The anatomy of a DQG certificate for MgCl at 3.8 Å, (9e, 8o)

The bond is stretched from 2.23 to 3.8 Å. H is the Coulomb Hamiltonian of 9 electrons in the 8 natural orbitals of a ²A₁ CASSCF/def2-SVP solution, with 10 inner orbitals (6 a₁, 2 b₁, 2 b₂) kept full. This finite model is defined by its integrals in double precision, and its lower bounds say nothing about the continuum.

Orbitals (C2v labels; main atomic weights; outer means beyond the valence shells):
1 (a₁): σ on Cl; Cl 3s 86%, Cl 3p 10%
2 (b₁), 3 (b₂): Cl 3pπ
4 (a₁): σ; Cl 3p 69%, Mg 3s 15%
5 (a₁): σ*; Mg 3s 77%, Cl 3p 14%
6 (a₁): partly outer σ
7 (b₁), 8 (b₂): outer Cl dπ

The determinant Φ with occupations |22221000⟩ and unpaired spins up lies at −658.8445 hartree. E is H's lowest doublet eigenvalue, in millihartree (mEh) from there, and −E will be called the correlation energy. Which spin and symmetry blocks of the D, Q and G conditions carry the lower bound, and which squares hold its slack?

Energy bounds are rounded outwards (lower ones down, upper ones up). The gaps and percentages that follow come from the printed numbers, except the channels' shares in Φ and Ψ, which are rounded to add up to 100%.

⟨H⟩ is linear in the one- and two-electron density matrices (the moments), so its minimum under conditions that every state obeys is a lower bound, here certified in interval arithmetic. The minimizing moments are called the optimum. With annihilators a, occupations n = a†a and their total N, ⟨B†B⟩ ≥ 0 for any linear combination B of monomials aa (D), a†a† (Q) or a†a (G). For aaa (T1) or a†aa (T2), the three-electron terms cancel in ⟨B†B + BB†⟩ ≥ 0. T2′ is ⟨B†B + CC†⟩ ≥ 0, where C is of type a†aa and B adds single annihilators to it. The moments are averaged over the doublet (Φ's and Ψ's below, too), and obey the sum rules ⟨S²⟩ = 3/4 and ⟨X(N − 9)⟩ = 0 for X = 1 or a†a. So the 9 electrons form 12 singlet and 24 triplet pairs, and the 7 holes 15/2 and 27/2. The singlet operators are P(p,q) = (a_p↑a_q↓ + a_q↑a_p↓)/√2, P(p,p) = a_p↑a_p↓ and C(p,q) = (a†_p↑a_q↑ + a†_p↓a_q↓)/√2, and the triplets are represented by R(p,q) = a_p↑a_q↑ and M(p,q) = a†_p↑a_q↓. Each condition thus splits into a singlet and a triplet channel, which are matrices with a row for each operator.

Full CI (616 ²A₁ functions) gives a state Ψ with the leading weights |22221000⟩ 0.979, |22201200⟩ 0.0032, |21211110⟩ 0.0029, |22111101⟩ 0.0029, |21121011⟩ 0.0018, |22202100⟩ 0.0016 and occupations 1.998, 1.991, 1.991, 1.979, 1.002, 0.018, 0.011, 0.011. Ψ proves E ≤ −45.2643 and is numerically exact, so a lower bound's gap to that is its own slack. DQG gives E ≥ −57.95 in 0.4 s, a gap of 12.6857 mEh, or 28% of the correlation energy.

The multipliers found write H − L = Σ w B†B, with L the bound and w ≥ 0 in mEh, up to the sum rules and the spin average. So in Φ the squares add up to −L = 57.95 mEh. These are the largest, with the leading terms of each normalized B (all such details are uncertified).
block | terms of B that annihilate Φ | its other terms | w | ⟨B†B⟩ in Φ | product
G singlet A₁ | 0.51 C(4,6) − 0.51 C(2,7) − 0.51 C(3,8) + … | 0.16 C(5,5) + 0.10 C(6,4) − 0.09 C(4,4) − 0.09 C(7,2) − 0.09 C(8,3) + … | 1155 | 0.027 | 31.2
D singlet A₁ | 0.64 P(7,7) + 0.64 P(8,8) + 0.32 P(6,6) + … | 0.08 P(4,4) − 0.05 P(4,5) + 0.04 P(1,1) + 0.03 P(2,2) + 0.03 P(3,3) + … | 573 | 0.012 | 6.88
Q singlet A₁ | 0.77 P†(1,1) − 0.47 P†(1,4) + 0.30 P†(4,4) + … | 0.05 P†(7,7) + 0.05 P†(8,8) + 0.04 P†(6,6) + 0.01 P†(5,6) | 747 | 0.0060 | 4.48
G triplet A₁ | 0.61 M(2,7) + 0.61 M(3,8) − 0.37 M(4,6) + … | −0.04 M(7,2) − 0.04 M(8,3) + 0.04 M(5,4) − 0.03 M(5,1) + 0.02 M(6,4) + … | 607 | 0.0056 | 3.40
That is 79% of the sum.

In Ψ they add up to the gap, and the bound would be exact if every B annihilated Ψ. These are the largest there.
block | terms of B that annihilate Φ | its other terms | w | ⟨B†B⟩ in Ψ | product
D triplet A₁ | 0.66 R(2,7) + 0.66 R(3,8) + 0.29 R(4,6) + … | none above 0.01 | 1202 | 0.0011 | 1.32
G singlet A₁ | 0.51 C(4,6) − 0.51 C(2,7) − 0.51 C(3,8) + … | 0.16 C(5,5) + 0.10 C(6,4) − 0.09 C(4,4) − 0.09 C(7,2) − 0.09 C(8,3) + … | 1155 | 0.00080 | 0.924
D singlet A₁ | 0.64 P(7,7) + 0.64 P(8,8) + 0.32 P(6,6) + … | 0.08 P(4,4) − 0.05 P(4,5) + 0.04 P(1,1) + 0.03 P(2,2) + 0.03 P(3,3) + … | 573 | 0.0016 | 0.917
G triplet A₁ | 0.54 M(1,4) − 0.53 M(1,1) + 0.41 M(7,7) + … | none above 0.01 | 840 | 0.0011 | 0.924
That is 32% of the sum.

Each channel's share of those two sums, over all its squares before rounding, and the bound without it:
channel | rows | in Φ | in Ψ | E ≥ without it | factor on the gap
D singlet | 36 | 12% | 12% | −63.77 | ×1.46
D triplet | 28 | < 1% | 21% | −60.65 | ×1.21
Q singlet | 36 | 13% | 16% | −110.3 | ×5.13
Q triplet | 28 | < 1% | < 1% | −58.27 | ×1.03
G singlet | 64 | 64% | 27% | −240.6 | ×15.4
G triplet | 64 | 11% | 24% | −61.98 | ×1.32

Without the G singlet, the optimum violates G, for example on orbitals 2, 3 [Cl 3pπ] and 7, 8 [outer Cl dπ]. Take B₁ = a†₈↑a₃↑, B₂ = a†₈↓a₃↓ and B₃ = a†₂↑a₇↑.
rounded mean of | Ψ | optimum
B₁†B₁ = n₃↑(1−n₈↑) = n₃↑ − n₃↑n₈↑ | 0.994 | 0.948
B₂†B₂ = n₃↓(1−n₈↓) = n₃↓ − n₃↓n₈↓ | 0.994 | 0.948
B₃†B₃ = (1−n₂↑)n₇↑ = n₇↑ − n₂↑n₇↑ | 0.004 | 0.039
B₁†B₂ = a†₃↑a₈↑a†₈↓a₃↓ = −a†₃↑a†₈↓a₈↑a₃↓ | 0.003 | 0.001
B₁†B₃ = a†₃↑a₈↑a†₂↑a₇↑ = a†₂↑a†₃↑a₈↑a₇↑ | −0.017 | −0.194
B₂†B₃ = a†₃↓a₈↓a†₂↑a₇↑ = a†₂↑a†₃↓a₈↓a₇↑ | −0.024 | −0.184
For B = B₁ + B₂ + 4B₃, the last column gives ⟨B†B⟩ = 0.948 + 0.948 + 16×0.039 + 2×0.001 − 8×0.194 − 8×0.184 = −0.502, against 1.730 in Ψ.

Without the Q singlet, the optimum violates Q, for example on orbital 5 [σ*]. For B = a†₅↑a†₅↓, B†B = (1−n₅↑)(1−n₅↓) = 1 − n₅↑ − n₅↓ + n₅↑n₅↓ has the mean 0.001 in Ψ, but −0.103 in that optimum.

Without the D singlet, the optimum violates D, for example on orbitals 4 [σ] and 7, 8 [outer Cl dπ]. Take B₁ = a₄↓a₄↑, B₂ = a₇↓a₇↑ and B₃ = a₈↓a₈↑.
rounded mean of | Ψ | optimum
B₁†B₁ = n₄↑n₄↓ | 0.9850 | 0.9722
B₂†B₂ = n₇↑n₇↓ | 0.0024 | 0.0042
B₃†B₃ = n₈↑n₈↓ | 0.0024 | 0.0042
B₁†B₂ = a†₄↑a†₄↓a₇↓a₇↑ | −0.0280 | −0.0578
B₁†B₃ = a†₄↑a†₄↓a₈↓a₈↑ | −0.0280 | −0.0578
B₂†B₃ = a†₇↑a†₇↓a₈↓a₈↑ | 0.0014 | −0.0015
For B = B₁ + 6B₂ + 6B₃, the last column gives ⟨B†B⟩ = 0.9722 + 36×0.0042 + 36×0.0042 − 12×0.0578 − 12×0.0578 − 72×0.0015 = −0.2206, against 0.5866 in Ψ.

Without the G triplet, the optimum violates G, for example on orbital 7 [outer Cl dπ]. For B = a†₇↑a₇↓, B†B = (1−n₇↑)n₇↓ = n₇↓ − n₇↑n₇↓ has the mean 0.0028 in Ψ, but −0.0016 in that optimum.

Without the D triplet, the optimum violates D, for example on orbitals 2 [Cl 3pπ] and 7 [outer Cl dπ]. For B = a₇↑a₂↑, B†B = n₂↑n₇↑ has the mean 0.0012 in Ψ, but −0.0017 in that optimum.

Dropping a single symmetry block of G gives these lower bounds, and factors on the gap.
symmetry | rows | singlet | triplet
A₁ | 24 | −234.9 (×14.9) | −61.08 (×1.25)
A₂ | 8 | −59.55 (×1.13) | −57.96 (×1.00)
B₁ | 16 | −61.29 (×1.26) | −58.37 (×1.03)
B₂ | 16 | −61.29 (×1.26) | −58.37 (×1.03)

Adding three-index channels to DQG, one at a time:
added | rows | E ≥ | gap closed | seconds
T1 doublet | 168 | −50.14 | 62% | 0.6
T1 quartet | 56 | −55.17 | 22% | 0.4
T2′ doublet | 520 | −45.3832 | 99.1% | 2.8
T2′ quartet | 224 | −50.08 | 62% | 0.7
all four | 968 | −45.3832 | 99.1% | 3.9